The spinless Salpeter equation for a particle of mass 0.5 in a power plus a logarithm

In the continuum in three dimensions (ħ = c = 1), H = √(p² + 0.25) + V(r), with V = r + 0.2 ln r. Bound the lowest level E for ℓ = 0, 1 and 2. Gaps are relative to the kinetic energy, without the rest mass.

Bounds are rounded outwards (lower ones down, upper ones up). Gaps and other percentages come from the printed numbers.

Two local substitutes for the root give lower bounds. One is Herbst's inequality, which in the sector ℓ is |p| ≥ C/r with C = 2Γ(ℓ/2 + 1)²/Γ(ℓ/2 + ½)². It's applied after √(p² + 0.25) ≥ s|p| + 0.5√(1 − s²) for any s in [0, 1]. The other uses that the square root is operator monotone: for any φ(r), 0.25 + p² ≥ M = 0.25 + φ′ + (2ℓ + 2)φ/r − φ², so H ≥ V + √M if M ≥ 0. From above, the root lies below each tangent (0.25 + p² + μ²)/(2μ), which gives a Schrödinger operator, and Ritz's method can take it exactly in momentum space. All bounds are proved in interval arithmetic. Brackets show the gap to the best bound on the other side.

For ℓ = 0, where the kinetic energy is about 0.890 (uncertified):
- With C = 2/π and s = 0.89, V + 0.89C/r ≥ 1.4353, with its minimum at r ≈ 0.66, and the mass adds about 0.2280, so E ≥ 1.663 (76%).
- φ = 6/(5 + r) gives M = 0.25 + 12/(r(5 + r)) − 42/(5 + r)² and E ≥ 2.015 (36%), tightest at r ≈ 0.82.
- φ = 6.58/(5 + r) − 1.29e^(−2r) gives M = 0.25 + 13.16/(r(5 + r)) − 49.8764/(5 + r)² − 2.58e^(−2r)/r + 2.58e^(−2r) + 16.9764e^(−2r)/(5 + r) − 1.6641e^(−4r) and E ≥ 2.167 (19%), tightest at r ≈ 0.77.
- The best φ solves a Klein–Gordon problem: a validated node count shows 0.25 + p² ≥ max(2.249 − V, 0)², so E ≥ 2.249 (9.8%).
- The nonrelativistic tangent μ = 0.5 adds 0.5 to the level of p² + V, at most 2.4000, so E ≤ 2.900 (73%).
- The tangent μ = 1.41 adds about 0.7937 to the level of p²/2.82 + V, at most 1.6459, so E ≤ 2.440 (21%).
- The radial function e^(−1.5r) has ⟨V⟩ ≈ 0.9648 and ⟨p²⟩ = 2.25, so Jensen's inequality would put its kinetic term below 1.5812. Its momentum density, ∝ p²/(p² + 2.25)⁴, gives about 1.3946, so E ≤ 2.360 (12%).
- Polynomials of 4, 6 and 8 terms times e^(−2.5r) give E ≤ 2.33678, 2.33660 and 2.33659 (2.9 s).
So 2.249 ≤ E ≤ 2.33659, a gap of 9.8%. The last Ritz step gained under 0.1% of that.

For ℓ = 1, where the kinetic energy is about 1.22 (uncertified):
- With C = π/2 and s = 0.95, V + 0.95C/r ≥ 2.475, with its minimum at r ≈ 1.1, and the mass adds about 0.156, so E ≥ 2.63 (41%).
- φ = 9/(5 + r) gives M = 0.25 + 36/(r(5 + r)) − 90/(5 + r)² and E ≥ 2.89 (20%), tightest at r ≈ 1.2.
- φ = 2/(5 + r) + 1.48r e^(−0.5r) gives M = 0.25 + 8/(r(5 + r)) + 7.4e^(−0.5r) − 0.74r e^(−0.5r) − 6/(5 + r)² − 5.92r e^(−0.5r)/(5 + r) − 2.1904r²e^(−r) and E ≥ 3.01 (10%), tightest at r ≈ 1.1.
- The best φ gives E ≥ 3.086 (3.8%).
- The nonrelativistic tangent μ = 0.5 adds 0.5 to the level of p² + V, at most 3.5069, so E ≤ 4.007 (75%).
- The tangent μ = 1.7 adds about 0.9235 to the level of p²/3.4 + V, at most 2.2979, so E ≤ 3.222 (11%).
- The radial function r e^(−1.8r) has ⟨V⟩ ≈ 1.4339 and ⟨p²⟩ = 3.24, so Jensen's inequality would put its kinetic term below 1.8682. Its momentum density, ∝ p⁴/(p² + 3.24)⁶, gives about 1.7187, so E ≤ 3.153 (5.5%).
- Polynomials of 4, 6 and 8 terms times r e^(−2.5r) give E ≤ 3.13214, 3.13189 and 3.13188 (3.1 s).
So 3.086 ≤ E ≤ 3.13188, a gap of 3.8%. The last Ritz step gained under 0.1% of that.

For ℓ = 2, where the kinetic energy is about 1.50 (uncertified):
- With C = 8/π and s = 0.97, V + 0.97C/r ≥ 3.227, with its minimum at r ≈ 1.5, and the mass adds about 0.122, so E ≥ 3.34 (28%).
- φ = 12/(5 + r) gives M = 0.25 + 72/(r(5 + r)) − 156/(5 + r)² and E ≥ 3.56 (14%), tightest at r ≈ 1.6.
- φ = 0.06/(5 + r) + 2.4r e^(−0.5r) gives M = 0.25 + 0.36/(r(5 + r)) + 16.8e^(−0.5r) − 1.2r e^(−0.5r) − 0.0636/(5 + r)² − 0.288r e^(−0.5r)/(5 + r) − 5.76r²e^(−r) and E ≥ 3.681 (5.5%), tightest at r ≈ 1.7.
- The best φ gives E ≥ 3.736 (1.8%).
- The nonrelativistic tangent μ = 0.5 adds 0.5 to the level of p² + V, at most 4.4452, so E ≤ 4.946 (81%).
- The tangent μ = 2 adds 1.0625 to the level of p²/4 + V, at most 2.7794, so E ≤ 3.842 (7.1%).
- The radial function r² e^(−2.1r) has ⟨V⟩ ≈ 1.7542 and ⟨p²⟩ = 4.41, so Jensen's inequality would put its kinetic term below 2.1588. Its momentum density, ∝ p⁶/(p² + 4.41)⁸, gives about 2.0273, so E ≤ 3.782 (3.1%).
- Polynomials of 4, 6 and 8 terms times r² e^(−3r) give E ≤ 3.76304, 3.76294 and 3.76294 (3.4 s).
So 3.736 ≤ E ≤ 3.76294, a gap of 1.8%. The last Ritz step gained under 0.1% of that.

The step from ℓ = 0 to ℓ = 1 is therefore between 0.74 and 0.89.